The low levels of He₄H⁸⁺ as a piece of the face-centred cubic lattice

Nuclei 1–5, of charges 2, 2, 1, 2, 2, are fixed at (0,1,1), (1,0,1), (2,0,0), (3,0,1) and (4,1,1), in units of 1/√2. An electron in ℝ³, at distances r₁, …, r₅ from them, has H = −½Δ − 2/r₁ − 2/r₂ − 1/r₃ − 2/r₄ − 2/r₅ in atomic units. Which levels lie below −4.205, and in what order?

Bounds are rounded outwards (lower ones down, upper ones up). Gaps come from the printed bounds.

The point group Cs makes the sites within {1,5} and {2,4} equivalent. Its 2 symmetry sectors are named here by a function that belongs to each, about the centroid, (s) being the invariant one. The second level of (s) is called 2(s). One s orbital on each of the 5 sites spans 3×(s) and 2×(x), and the 15 p orbitals span 8×(s) and 7×(x).

The table gives the distances Rᵢⱼ and, from their unrounded values, the potential of the other charges Zⱼ and ⟨H⟩ (rounded up) in each nucleus's own 1s orbital.
site | to 1 | to 2 | to 3 | to 4 | to 5 | Σ Zⱼ/Rᵢⱼ | 1s energy
1 | 0 | 1 | 1.73 | 2.24 | 2.83 | 4.18 | −6.06
2 | 1 | 0 | 1 | 1.41 | 2.24 | 5.31 | −7.12
3 | 1.73 | 1 | 0 | 1 | 1.73 | 6.31 | −5.52

By Birman–Schwinger, the levels below −(2.9)²/2 are as many as the eigenvalues above 2.9 of Σ ZᵢPᵢₙ/n, where Zᵢ is site i's charge and Pᵢₙ projects on its shell n of Sturmians (hydrogen orbitals with exponent 2.9) in the inner product of −½Δ + 4.205. Past shell N, replacing 1/n by 0 can only lower that count, and by 1/(N+1) only raise it. The larger count is finite once 9/(N+1) < 2.9, from N = 3 on. Interval arithmetic gives these numbers of levels in each sector, and of states in all:
N | (s) | (x) | states | time
2 | ≥1 | ≥0 | ≥1 | 4 ms
3 | 1–6 | 1–4 | 2–10 | 10 ms
4 | 3–4 | 1–2 | 4–6 | 20 ms
6 | 4 | 2 | 6 | 60 ms
So exactly 6 states, not counting spin, lie below −4.205.

Moving the exponent from 2.9 until a count changes encloses each level E.
level | N=4 (0.1 s) | N=6 (0.3 s) | N=10 (3.8 s) | functions | last gap/(−E)
1(s) | [−8.02, −7.04] | [−7.80, −7.55] | [−7.738, −7.692] | 990 | 0.6%
2(s) | [−6.36, −4.50] | [−5.82, −5.26] | [−5.67, −5.56] | 990 | 2%
3(s) | [−5.08, −4.27] | [−4.89, −4.72] | [−4.847, −4.823] | 990 | 0.5%
4(s) | [−4.69, −3.71] | [−4.54, −4.37] | [−4.509, −4.489] | 990 | 0.4%
1(x) | [−7.46, −5.74] | [−7.08, −6.66] | [−6.982, −6.906] | 935 | 1%
2(x) | [−5.90, −3.26] | [−5.17, −4.31] | [−4.94, −4.76] | 935 | 4%
Of 8 pairs of levels in different sectors, these columns order 3, 6 and 7. N = 10 proves 1(s) < 1(x) < 2(s) < (2(x), 3(s), overlapping) < 4(s).

The counts are also what Lehmann's method needs. If (H−λ)(H+4.205) is negative on the span of m independent trial functions of a sector, the top m of its counted levels lie above λ. With Ritz's upper bounds, even-tempered s, p, d and f Gaussians of that symmetry give
1(s) in [−7.721036, −7.720989], 2(s) in [−5.62630, −5.62619], 3(s) in [−4.83921, −4.83889] and 4(s) in [−4.5042, −4.5031] (411 functions, 10 s);
1(x) in [−6.954013, −6.953949] and 2(x) in [−4.87166, −4.87149] (349 functions, 8.7 s).
Taking the better of each pair of bounds, 1(s) < 1(x) < 2(s) < 2(x) < 3(s) < 4(s).

The first excitation, to 1(x), costs between 0.766 and 0.768.

With all lengths times 0.5, N = 10 gives 1(s) in [−12.533, −12.512], 1(x) in [−9.731, −9.689], 2(s) in [−7.182, −7.153], 2(x) in [−4.829, −4.790], 3(s) in [−6.6645, −6.6583] and 4(s) in [−5.719, −5.698]. So on the way 2(x) crosses 3(s) and 2(x) crosses 4(s).